Completing the square for He₂H⁴⁺ as a bent triatomic

Nuclei 1–3, of charges 2, 1, 2, are fixed in the xy plane with R₁₂ = 0.8, R₂₃ = 0.8 and an angle of 120° at 2, which the x axis bisects. An electron in ℝ³, at distances r₁, r₂, r₃ from them, has H = −½Δ − 2/r₁ − 1/r₂ − 2/r₃ in atomic units. We bound its ground energy E from below by an inequality that holds point by point.

Bounds are rounded outwards (lower ones down, upper ones up). Gaps, and the percentages of them closed, come from the printed numbers.

For any real vector field F, ‖∇ψ + Fψ‖² ≥ 0 shows that E is at least the infimum of W = V + ½div F − ½|F|², V being H's potential. With unit vectors uᵢ pointing away from the nuclei, div uᵢ = 2/rᵢ. So F = 2u₁ + u₂ + 2u₃ cancels V exactly, but reaches |F| = 5 far away and proves only E ≥ −12.5.

The point group C₂v makes the sites within {1,3} equivalent. The distances are
site | to 1 | to 2 | to 3
1 | 0 | 0.8 | 1.39
2 | 0.8 | 0 | 0.8

Keep those cusps but let F = Σ fᵢuᵢ weaken with tᵢ = rᵢ/(rᵢ + 0.8). Then V + ½div F = Σ [(fᵢ − Zᵢ)/rᵢ + ½uᵢ·∇fᵢ], Zᵢ being the charges. Tuning the coefficients, and then searching among round ones nearby, gives
f₁ = 2 − 1.8t₁ − 3.2t₁² + 2t₁t₂ + 1.8t₁t₃,
f₂ = 1 − 2.3t₂ − 2t₂² + 2.5t₂(t₁+t₃),
and the others by symmetry. Far away every t is 1, so Σ fᵢ = 2×0.8 + 1.7 = 3.3 and W = −5.445. At some nearer points, in floating point, with W from the two rounded columns before it:
point | all tᵢ | all fᵢ | V + ½div F | ½F² | W
centroid | 0.47 0.25 0.47 | 1.08 0.89 1.08 | −5.026 | 0.113 | −5.139
midway 1–2 | 0.33 0.33 0.57 | 1.61 0.76 0.66 | −4.699 | 0.153 | −4.852
midway 1–3 | 0.46 0.33 0.46 | 1.17 0.78 1.17 | −4.765 | 0.308 | −5.073
0.8 beyond 1, seen from the centroid | 0.50 0.66 0.73 | 1.62 0.64 0.60 | −1.299 | 4.049 | −5.348
0.8 beyond 2, seen from the centroid | 0.63 0.50 0.63 | 0.93 0.93 0.93 | −1.805 | 3.241 | −5.046
At a nucleus W stays finite, but can depend on the direction of approach: −4.35 ± 0.77 at 1 and −4.95 ± 0.12 at 2. The lowest value that a search finds is −5.464, at the distances 0.45, 0.91, 1.5 from the nuclei. Points prove nothing between them, so interval arithmetic covers space, up to symmetry, with about 60000 boxes, and proves W ≥ −5.47 in all of them and beyond. Hence E ≥ −5.47.

W is concave in the coefficients, so tuning them is a convex problem. The proved floors below come from unrounded coefficients, tuned with a penalty on their size and a margin far away to spare boxes; the last column is the optimum without those, on sample points and uncertified. If ten million boxes give no proof, the penalty is raised, and the table counts only the last try. Gaps are measured from the top of −5.2466 ≤ E ≤ −5.2430, which 17 Sturmian shells give in 6.5 s.
terms in fᵢ | coefficients | E ≥ | gap/(−E) | boxes | time | optimum
tᵢ | 2 | −9.19 | 75% | 3000 | 0.9 s | −9.14
up to tᵢ² | 4 | −6.95 | 33% | 5000 | 0.6 s | −6.87
up to tᵢ⁴ | 8 | −6.32 | 21% | 60000 | 0.8 s | −6.30
up to tᵢ², tᵢtⱼ | 7 | −5.47 | 4.3% | 60000 | 1.0 s | −5.46
up to tᵢ³, tᵢtⱼ | 9 | −5.44 | 3.8% | 70000 | 1.8 s | −5.42
up to tᵢ⁴, tᵢtⱼ, tᵢ²tⱼ, tᵢtⱼ² | 17 | −5.327 | 1.6% | 500000 | 2.9 s | −5.325
Row 4's own tuning proved only −5.49, so it shows the floor of an earlier field in its family.

From the optimum −6.87, two more powers of tᵢ close 35% of the gap, and the products tᵢtⱼ instead close 87%. Leaving out one product and its symmetric partners lowers the optimum −5.46 to −5.99 for t₁t₂ (0.8 apart) and −5.58 for t₁t₃ (1.39 apart).